Certified bond orders and spin densities of a C₁₂H₁₂ non-Kekulé diradical with one hexagon in the Hubbard model

The molecule is C₁₂H₁₂, with the SMILES [CH2]C(=C)c1ccc([CH2])c(C=C)c1. Its 12 carbons, numbered in that order, have one π orbital each, and the 12 bonds are 1–2–3, 4–5–6–7–8, 9–10–11, 2–4, 4–12, 7–9 and 9–12. The Hamiltonian is H = −t Σ hᵢⱼ + U Σ nᵢ↑nᵢ↓, where hᵢⱼ = Σσ (c†ᵢσ cⱼσ + h.c.) hops along a bond. Here t = 1 and U = 6, so energies are in units of t.

Consider the lowest state of this finite lattice model with 12 π electrons and total spin S = Sᶻ = 1, or the equal mixture if there are several. We bound its expectation values of 12 local operators X, such as h₁₀,₁₁, Sᶻ₁, n₁↑n₁↓ and S₁₀·S₁₁. A bond's order is ⟨hᵢⱼ⟩/2.

Bounds are rounded outwards (lower ones down, upper ones up, after a tiny safety margin that can shift even round values). Ratios and percentages come from the printed numbers.

The Hückel levels are ±2.309, ±1.816, ±1.358, ±1, ±0.724 and 0 (twice), so 12 free electrons leave an open shell, with two in the two orbitals at 0. A Lanczos vector of spin 1 over 627,264 determinants shows that the lowest triplet has ⟨H⟩ ≤ −4.8971, against −3.8565 for the best determinant found, a correlation energy of 1.0406. So that triplet's ⟨X⟩ lies between the least and greatest values over all moments that obey its ceiling on ⟨H⟩, make ⟨A†B⟩ a positive semidefinite matrix, and have ⟨A†Z⟩ = 0 for Z = Σnᵢ − 12 and the total Sᶻ − 1 and S⁺. They are also invariant under particle–hole conjugation and the symmetry (1↔3). A and B run over 1, cᵢσ, nᵢ, nᵢ↑nᵢ↓, cᵢ↑cᵢ↓ and the spins Sᵢ and the families below, together with adjoints, spin-rotated images and i ↔ j.

level | added | moments | ⟨H⟩ ≥ | room under the ceiling | room/correlation energy | seconds for all X
1 | nᵢ↓cᵢ↑ on the 12 atoms | 636 | −5.9349 | 1.0378 | 100% | 11
2 | Sᶻᵢcⱼ↑ + S⁻ᵢcⱼ↓ on the 12 bonds | 1274 | −5.3326 | 0.4355 | 42% | 45
3 | Sᵢ×Sⱼ on the 12 bonds | 1486 | −5.2429 | 0.3458 | 33% | 63
4 | stationarity conditions, ⟨[H, A†B]⟩ = 0, true of any eigenstate, for A and B of the form cᵢ↑ or nᵢ↓cᵢ↑ | 1645 | −5.2405 | 0.3434 | 33% | 120

Each end of each interval on ⟨X⟩ has its own verified certificate.

X | free electrons | level 1 | level 2 | level 3 | level 4 | symmetry-averaged trial state
h₁₂ | 1.304 | [−0.13, 1.39] | [0.18, 1.22] | [0.273, 1.179] | [0.352, 1.071] | 0.789
h₂₄ | 0.740 | [−0.50, 1.71] | [−0.13, 1.41] | [−0.054, 1.324] | [0.009, 1.257] | 0.533
h₄₅ | 1.131 | [−0.47, 1.78] | [−0.04, 1.51] | [0.053, 1.448] | [0.089, 1.399] | 0.720
h₄,₁₂ | 1.239 | [−0.47, 1.78] | [−0.03, 1.53] | [0.075, 1.478] | [0.107, 1.439] | 0.765
h₁₀,₁₁ | 1.746 | [−0.48, 1.91] | [−0.03, 1.69] | [0.096, 1.648] | [0.153, 1.333] | 1.017
h₁₀,₁₁ − h₂₄ | 1.006 | [−1.60, 1.87] | [−0.96, 1.43] | [−0.785, 1.350] | [−0.664, 1.189] | 0.484
Sᶻ₁ | 0.265 | [−0.31, 0.51] | [−0.29, 0.50] | [−0.208, 0.488] | [−0.203, 0.482] | 0.350
Sᶻ₂ | 0.000 | [−0.31, 0.50] | [−0.31, 0.41] | [−0.294, 0.366] | [−0.288, 0.342] | −0.169
n₁↑n₁↓ | 0.180 | [−0.001, 0.144] | [0.002, 0.095] | [0.004, 0.088] | [0.012, 0.077] | 0.032
n₇↑n₇↓ | 0.250 | [0.00, 0.30] | [0.014, 0.182] | [0.020, 0.170] | [0.029, 0.168] | 0.077
S₂·S₄ | −0.051 | [−0.74, 0.74] | [−0.64, 0.22] | [−0.584, 0.188] | [−0.581, 0.187] | −0.172
S₁₀·S₁₁ | −0.286 | [−0.76, 0.76] | [−0.74, 0.24] | [−0.733, 0.139] | [−0.680, 0.133] | −0.591

Level 1 proves that the interaction lowers ⟨n₁↑n₁↓⟩. No level proves that bond 10–11 has a higher order than 2–4, that the interaction lowers ⟨S₁₀·S₁₁⟩ or that the spin density on atom 2 is negative, as in the trial state. Subtracting level 4's intervals of h₁₀,₁₁ and h₂₄ would give [−1.104, 1.324], 1.31 times as wide as bounding the difference itself. Stationarity narrows the intervals by 1% for S₂·S₄ up to 24% for h₁₀,₁₁.

A worse trial state raises the ceiling. At level 3 the interval for h₂₄ then grows like this:

ceiling raised by | room | interval | width/√room
0 | 0.3458 | [−0.054, 1.324] | 2.3
0.3 | 0.6458 | [−0.281, 1.544] | 2.3
1 | 1.3458 | [−0.673, 1.823] | 2.2
5 | 5.3458 | [−1.879, 2.001] | 1.7

From the first row to the third, the width goes as the room to the power 0.44.